A sum of squares for a cluster–Ising model on a wheel with five spokes

Each site has a spin ½ with Pauli matrices X, Y, Z, and a string is a product of these. Enclose the lowest eigenvalue E₀ of
  (a) H = −X₁Z₂Z₅Z₆ − Z₁X₂Z₃Z₆ − Z₂X₃Z₄Z₆ − Z₃X₄Z₅Z₆ − Z₁Z₄X₅Z₆ − Z₁Z₂Z₃Z₄Z₅X₆ − X₁X₂ − X₁X₅ + 2X₁X₆ − X₂X₃ + 2X₂X₆ − X₃X₄ + 2X₃X₆ − X₄X₅ + 2X₄X₆ + 2X₅X₆
  (b) H = −3X₁Z₂Z₅Z₆ − 3Z₁X₂Z₃Z₆ − 3Z₂X₃Z₄Z₆ − 3Z₃X₄Z₅Z₆ − 3Z₁Z₄X₅Z₆ − 4Z₁Z₂Z₃Z₄Z₅X₆ + Y₁Y₂ + Y₁Y₅ + Y₁Y₆ + Y₂Y₃ + Y₂Y₆ + Y₃Y₄ + Y₃Y₆ + Y₄Y₅ + Y₄Y₆ + Y₅Y₆

Bounds are rounded outwards (lower ones down, upper ones up). Unless stated otherwise, percentages come from the rounded numbers as printed.

(a) Giving each term its own lowest eigenvalue, E₀ ≥ −21. The aim is to write the energy as a constant plus squares A†A, whose means cannot be negative. H is unchanged by the site permutations (1 2 3 4 5) and (1 2)(3 5). Average the ground state over the group that these generate, and write ≃ between operators that then have equal means. Then H ≃ −5Z₁X₂Z₃Z₆ − Z₁Z₂Z₃Z₄Z₅X₆ − 5X₁X₂ + 10X₁X₆. In A†A, two strings with real coefficients leave a cross term only if they commute, and a relative factor i reverses that. Take
  A₁ = 11 − 8Z₁Z₄X₅Z₆ + 2X₁X₆ + 2X₂X₆ + 2X₃X₆ + 6iZ₁Y₄Z₆ + iZ₂Z₅Y₆ − 7X₂X₄ + 5X₂X₅
    A₁†A₁ = 308 − 176Z₁Z₄X₅Z₆ + 44X₁X₆ + 44X₂X₆ + 44X₃X₆ − 154X₂X₄ + 110X₂X₅ + 32Y₁Z₄X₅Y₆ − 166X₄X₅ + 4Z₁X₂Z₄Z₆ + 8X₁X₂ + 8X₁X₃ − 4X₁Z₂Z₅Z₆ − 28X₁X₂X₄X₆ + 20X₁X₂X₅X₆ + 8X₂X₃ + 24Z₁X₂Y₄Y₆ − 28X₄X₆ + 20X₅X₆ + 24Z₁X₃Y₄Y₆ − 4Z₂X₃Z₅Z₆ − 28X₂X₃X₄X₆ + 20X₂X₃X₅X₆ − 14Y₂X₄Z₅Y₆ ≃ 308 − 180Z₁X₂Z₃Z₆ + 124X₁X₆ − 36X₁X₃ + 32Y₁X₂Z₃Y₆ − 150X₁X₂ − 8X₁X₂X₄X₆ − 8X₁X₂X₃X₆ + 10Z₁X₂Y₄Y₆ + 24Y₁X₂Z₄Y₆
  A₂ = 9 − 2Z₁Z₂Z₃Z₄Z₅X₆ + 5X₁X₆ + 6X₃X₆ − iZ₂Y₄Z₆ − 2iY₂Z₅Z₆
    A₂†A₂ = 151 − 36Z₁Z₂Z₃Z₄Z₅X₆ + 90X₁X₆ + 108X₃X₆ + 60X₁X₃ − 10X₁Z₂Y₄Y₆ − 20X₁Y₂Z₅Y₆ − 12Z₂X₃Y₄Y₆ − 24Y₂X₃Z₅Y₆ ≃ 151 − 36Z₁Z₂Z₃Z₄Z₅X₆ + 198X₁X₆ + 60X₁X₃ − 10Z₁X₂Y₄Y₆ − 32Y₁X₂Z₃Y₆ − 24Y₁X₂Z₄Y₆
Let W = A₁†A₁ + A₂†A₂, and compare it with the energy term by term:
operator | coefficient in W | in 36H
Z₁X₂Z₃Z₆ | −180 | −180
Z₁Z₂Z₃Z₄Z₅X₆ | −36 | −36
X₁X₂ | −150 | −180
X₁X₆ | 124 + 198 = 322 | 360
X₁X₃ | −36 + 60 = 24 | 0
Y₁X₂Z₃Y₆ | 32 − 32 = 0 | 0
X₁X₂X₄X₆ | −8 | 0
X₁X₂X₃X₆ | −8 | 0
Z₁X₂Y₄Y₆ | 10 − 10 = 0 | 0
Y₁X₂Z₄Y₆ | 24 − 24 = 0 | 0
1 | 308 + 151 = 459 | 0
So 36H ≃ W − 459 − 30X₁X₂ + 38X₁X₆ − 24X₁X₃ + 8X₁X₂X₄X₆ + 8X₁X₂X₃X₆. As ⟨W⟩ ≥ 0 and no string's mean exceeds 1 in size, E₀ ≥ (−459 − 30 − 38 − 24 − 8 − 8)/36 = −63/4 = −15.75.

For an upper bound, take the uniform mixture with X₁X₆ = X₂X₆ = X₃X₆ = X₄X₆ = X₅X₆ = −1. Only products of the fixed strings have nonzero means, so ⟨X₁Z₂Z₅Z₆⟩ = ⟨Z₁X₂Z₃Z₆⟩ = ⟨Z₂X₃Z₄Z₆⟩ = ⟨Z₃X₄Z₅Z₆⟩ = ⟨Z₁Z₄X₅Z₆⟩ = ⟨Z₁Z₂Z₃Z₄Z₅X₆⟩ = 0, ⟨X₁X₂⟩ = ⟨X₁X₅⟩ = ⟨X₂X₃⟩ = ⟨X₃X₄⟩ = ⟨X₄X₅⟩ = 1. This gives ⟨H⟩ = −1 − 1 + 2·(−1) − 1 + 2·(−1) − 1 + 2·(−1) − 1 + 2·(−1) + 2·(−1) = −15.

Hence −15.75 ≤ E₀ ≤ −15, a gap of 5.0% of the trial energy's depth below the spectrum's mean (at 0). Numerically (uncertified) E₀ ≈ −15.3066, so the lower bound has 59% of the slack. Of the unrounded lower bound's slack in the ground state, in shares rounded to add up, the squares in turn hold 48%, 39%, and the leftover terms 13%.

(b) Term by term, E₀ ≥ −29. Average as before. Then H ≃ −15Z₁X₂Z₃Z₆ − 4Z₁Z₂Z₃Z₄Z₅X₆ + 5Y₁Y₂ + 5Y₁Y₆. Take
  A₁ = 8 − 7Z₂X₃Z₄Z₆ + Y₁Y₂ + Y₁Y₆ + Y₄Y₅ + Y₅Y₆
    A₁² = 117 − 112Z₂X₃Z₄Z₆ + 16Y₁Y₂ + 16Y₁Y₆ + 16Y₄Y₅ + 16Y₅Y₆ + 2Y₂Y₆ + 2Y₁Y₂Y₄Y₅ + 2Y₁Y₂Y₅Y₆ + 2Y₁Y₄Y₅Y₆ + 2Y₁Y₅ + 2Y₄Y₆ ≃ 117 − 112Z₁X₂Z₃Z₆ + 34Y₁Y₂ + 36Y₁Y₆ + 2Y₁Y₂Y₃Y₄ + 4Y₁Y₂Y₃Y₆
  A₂ = Y₁Y₂ + Y₁Y₆ − 3Y₂Y₃ + 2Y₄Y₆ + Y₅Y₆ + Y₁Y₄ + Y₂Y₅ − Y₃Y₅
    A₂² = 19 + 4Y₂Y₆ − 6Y₁Y₃ + 4Y₁Y₂Y₄Y₆ + 4Y₁Y₂Y₅Y₆ + 2Y₂Y₄ + 4Y₁Y₅ − 2Y₁Y₂Y₃Y₅ − 6Y₁Y₂Y₃Y₆ + 4Y₁Y₄ + 2Y₄Y₆ − 2Y₁Y₃Y₅Y₆ − 12Y₂Y₃Y₄Y₆ − 6Y₂Y₃Y₅Y₆ − 6Y₁Y₂Y₃Y₄ − 6Y₃Y₅ + 6Y₂Y₅ + 4Y₄Y₅ + 4Y₁Y₆ + 4Y₂Y₄Y₅Y₆ − 4Y₃Y₄Y₅Y₆ + 2Y₁Y₄Y₅Y₆ − 2Y₃Y₆ + 2Y₁Y₂Y₄Y₅ − 2Y₁Y₃Y₄Y₅ − 2Y₂Y₃ ≃ 19 + 8Y₁Y₆ − 16Y₁Y₂Y₃Y₆ + 6Y₁Y₂ − 8Y₁Y₂Y₃Y₄
Let W = 4A₁² + A₂²:
operator | in W | in 30H
Z₁X₂Z₃Z₆ | 4·(−112) = −448 | −450
Z₁Z₂Z₃Z₄Z₅X₆ | 0 | −120
Y₁Y₂ | 4·34 + 6 = 142 | 150
Y₁Y₆ | 4·36 + 8 = 152 | 150
Y₁Y₂Y₃Y₄ | 4·2 − 8 = 0 | 0
Y₁Y₂Y₃Y₆ | 4·4 − 16 = 0 | 0
1 | 4·117 + 19 = 487 | 0
So 30H ≃ W − 487 − 2Z₁X₂Z₃Z₆ − 120Z₁Z₂Z₃Z₄Z₅X₆ + 8Y₁Y₂ − 2Y₁Y₆. Thus E₀ ≥ (−487 − 2 − 120 − 8 − 2)/30 = −619/30 ≥ −20.6334.

For an upper bound, take the state with Z₁Z₂Z₃Z₄Z₅X₆ = Z₁X₂Z₃Z₆ = Z₂X₃Z₄Z₆ = Z₁Z₄X₅Z₆ = X₁Z₂Z₅Z₆ = Z₃X₄Z₅Z₆ = 1. Then ⟨Y₁Y₂⟩ = ⟨Y₁Y₅⟩ = ⟨Y₁Y₆⟩ = ⟨Y₂Y₃⟩ = ⟨Y₂Y₆⟩ = ⟨Y₃Y₄⟩ = ⟨Y₃Y₆⟩ = ⟨Y₄Y₅⟩ = ⟨Y₄Y₆⟩ = ⟨Y₅Y₆⟩ = 0. This gives ⟨H⟩ = −3 − 3 − 3 − 3 − 3 − 4 = −19.

Hence −20.6334 ≤ E₀ ≤ −19, a gap of 8.6% of the trial energy's depth below the spectrum's mean (at 0). Numerically E₀ ≈ −19.8056, so the lower bound has 51% of the slack. The squares hold 13%, 52%, and the leftover terms 35%.